Glauber dynamics of the hard-core gas on the kagome lattice

Every site of the kagome lattice (each site has 4 neighbours) has a particle (●) or none (○). A configuration's weight has a factor 0 per bond with both ends occupied and 1/3 per particle. At rate 1 each site is redrawn given the rest. Bound the generator's least nonzero decay rate Δ, for all large periodic systems whose sides are multiples of 6 cells.

All bounds and ranges are rounded outwards (lower limits down, upper ones up). The percentage width comes from the printed bounds.

Dobrushin's bound. A one-site difference between two coupled copies heals at rate 1. It spreads to a neighbour no faster than its influence, the total variation by which it changes that neighbour's law. So Δ ≥ 1 − Σ influence. Throughout, outside neighbours are treated as independent, even if shared or adjacent, which only adds cases. A site's law, as one neighbour (the partner) changes, with one row for each value of its odds:
other neighbours | odds ●:○ without the partner | P(●) if the partner is ●, ○ | influence
●●● | 0:1 | 0, 0 | 0
○○○ | 1:3 | 0, 1/4 | 1/4
Here 1 − (4·1/4) is 0, so it fails.

Pairs. Minus the generator is a sum H of projectors hₓ = 1 − (conditional average over site x), which commute unless adjacent, so H² ≥ H + Σ{h,h′} over bonds. Also {h,h′} ≥ −c(h + h′), with c the two sites' maximal correlation given the rest. The largest distinct values:
their odds without each other | joint weights | c²
1:3, 1:3 | [[0,1], [1,3]] | 1²/(1·4·1·4) = 1/16
So the largest c equals the largest influence, and this gains nothing on Dobrushin.

Clusters. A semidefinite program shares the products in H² among the bonds and the connected sets of k sites, so that each set's Σb{h,h′} + Σah is ≥ 0 for every boundary. Then Δ ≥ 1 − Σa, summed over the sets that contain a site.
k | shapes | boundary cases | Δ ≥ (each a constant) | Δ ≥ (each a depends on the neighbours) | unknowns in the latter | seconds
2 | 1 | 2 | none | none | 1 | 0.01
3 | 2 | 10 | 0.499 | 0.499 | 7 | 0.02
4 | 2 | 22 | 0.512 | 0.512 | 14 | 0.05
5 | 4 | 69 | 0.543 | 0.543 | 35 | 0.2
Without the positive products of non-neighbours, k = 5 gives 0.499.

Upper bound. Δ ≤ ⟨H²⟩/⟨H⟩ for any test function. Take Σεₓuₓ, with u = 1, 0 on ●, ○ and ε having phases in multiples of π/3 whose differences have mean cosine −1/2 (averaging over the pattern's symmetric images gives every such bond that mean). With dₓ = hₓuₓ, the ratio is 1 + 2Σ_bonds Re(ε*ε′)⟨dd′⟩/Σ_sites |ε|²⟨d²⟩. Each average lies between its extremes over all boundary conditions of a surrounding patch:
patch | ⟨d²⟩ | ⟨dd′⟩ | Δ ≤
7 sites (0.01 s) | 0.08 to 0.164 | 0.0129 to 0.0376 | 0.843
10 sites (0.01 s) | 0.08 to 0.145 | 0.0129 to 0.0335 | 0.823
14 sites (0.02 s) | 0.08 to 0.11 | 0.0129 to 0.0253 | 0.766
20 sites (0.4 s) | 0.091 to 0.107 | 0.0137 to 0.0189 | 0.744
Per cell, the last is 1 + (−6·0.0137)/(3·0.107). So 0.543 ≤ Δ ≤ 0.744, a width of 27% of the upper bound.